The mixture A₅B₃C in a one-dimensional trap, with contact forces

Five bosons A of mass 1, three bosons B of mass 2 and one particle C of mass 4 move in ℝ, each with p²/2m + ½mx² (ħ = ω = 1). A pair at distance r has V = 0 for AA, V = 0.25δ(r) for AB, V = −0.5δ(r) for AC, V = −0.5δ(r) for BB and V = 0.25δ(r) for BC. E is the ground-state energy.

Bounds, including those on the pairs' levels, are rounded outwards (lower ones down, upper ones up). The gap and percentages come from the printed numbers.

The total mass is 5 + 6 + 4 = 15. Post's identity makes H − 1/2 a sum of pair terms ½wp² + ½kr² + V, with k = mm′/15 and w = (m + m′)²/(15mm′). For gδ(r) the lowest level is η√(wk), where 2Γ(¾ − η/2)/Γ(¼ − η/2) = −γ and γ = g/(w³k)^¼.
pair | number | k | w | √(wk) | γ | η | level ≥
AA | 10 | 1/15 | 4/15 | 0.1333 | 0 | 0.5000 | 0.0666
AB | 15 | 2/15 | 3/10 | 0.2000 | 1.0206 | 0.8981 | 0.1796
AC | 5 | 4/15 | 5/12 | 0.3333 | −1.34164 | −0.7914 | −0.2638
BB | 3 | 4/15 | 4/15 | 0.26667 | −1.875 | −1.69339 | −0.4516
BC | 3 | 8/15 | 3/10 | 0.40000 | 0.72169 | 0.81148 | 0.3245
So E ≥ 0.5 + 10 × 0.0666 + 15 × 0.1796 − 5 × 0.2638 − 3 × 0.4516 + 3 × 0.3245 = 2.1597.

The internal kinetic energy of A₅ and B₃ can be reshared, since any normalized mix of pᵢ − P/N, pⱼ − P′/N′ and two species' relative momentum is conjugate to r, with P and P′ their total momenta. A share s from N bosons of total mass M gives like pairs w = 4s/M, and n unlike pairs √w = Σ√(s(N − 1)²/Mn) + √((M + M′)²/15MM′n). A gives 0.138 (was 1/3) to AA, 0.228 (was 2/5) to AB and 0.634 (was 4/15) to AC; B gives 0.099 (was 1/3) to AB, 0.841 (was 2/5) to BB and 0.06 (was 4/15) to BC (60 ms to optimize).
pair | w, rounded down | √(wk) | γ | η | level ≥
AA | 0.138 × 4/5 ≥ 0.11040 | 0.08579 | 0 | 0.5000 | 0.0428
AB | [√(0.228 × 16/75) + √(0.099 × 2/45) + √(121/6750)]² ≥ 0.17704 | 0.1536 | 1.5158 | 1.0068 | 0.1546
AC | [√(0.634 × 16/25) + √(27/500)]² ≥ 0.75580 | 0.44894 | −0.858366 | −0.18333 | −0.0824
BB | 0.841 × 2/3 ≥ 0.56066 | 0.3867 | −1.0739 | −0.4315 | −0.1669
BC | [√(0.06 × 2/9) + √(5/54)]² ≥ 0.17619 | 0.30654 | 1.07573 | 0.91216 | 0.2796
Now E ≥ 0.5 + 10 × 0.0428 + 15 × 0.1546 − 5 × 0.0824 − 3 × 0.1669 + 3 × 0.2796 = 3.1731.

From above take exp(−½Σar²), with a = 0.079 for AA, 0.049 for AB, 0.51 for AC, 0.73 for BB and 0.3 for BC. A pair has ⟨r²⟩ = (1/2)R and ⟨δ⟩ = 1/√(πR), where R is its resistance in a network of conductances a. Modes within A have stiffness 5 × 0.079 + 3 × 0.049 + 1 × 0.51 = 1.052 and within B have stiffness 5 × 0.049 + 3 × 0.73 + 1 × 0.3 = 2.735. Energies are rounded up.
pair | R | (1/4)a(1/m + 1/m′) | (1/4)kR | ⟨V⟩ | all such pairs
AA | 2/1.052 ≈ 1.901 | 0.0395 | 0.0317 | 0 | 0.7120
AB | (4/5)/1.052 + (2/3)/2.735 + 1/1.4002 ≈ 1.7184 | 0.0184 | 0.0573 | 0.1076 | 2.7495
AC | (4/5)/1.052 + 1/2.955 ≈ 1.099 | 0.1594 | 0.0733 | −0.2690 | −0.1815
BB | 2/2.735 ≈ 0.7313 | 0.1825 | 0.0488 | −0.3298 | −0.2955
BC | (2/3)/2.735 + 1/1.4705 ≈ 0.9238 | 0.0563 | 0.1232 | 0.1468 | 0.9789
With the centre of mass, E ≤ 4.4634.

So 3.1731 ≤ E ≤ 4.4634. The gap 1.2903 is 29% of the trial state's Σ|⟨V⟩| = 4.39, and resharing closed 44% of Post's. Gaussians of the unrounded widths overshoot the reshared levels by totals of 0.0342 for AA, 0.5409 for AB, 0.2932 for AC, 0.2327 for BB and 0.1142 for BC, leaving 0.0751 for the trial state's extra kinetic energy and rounding. Attraction wins, as E is below the free 4.5.

Changing only AB gives:
V for AB | A's share to AB | Post | reshared | upper
−0.25δ(r) | 0.507 | −1.636 | −0.799 | 0.622
0.125δ(r) | 0.173 | 1.676 | 2.763 | 3.620
0.5δ(r) | 0.313 | 2.732 | 3.635 | 5.966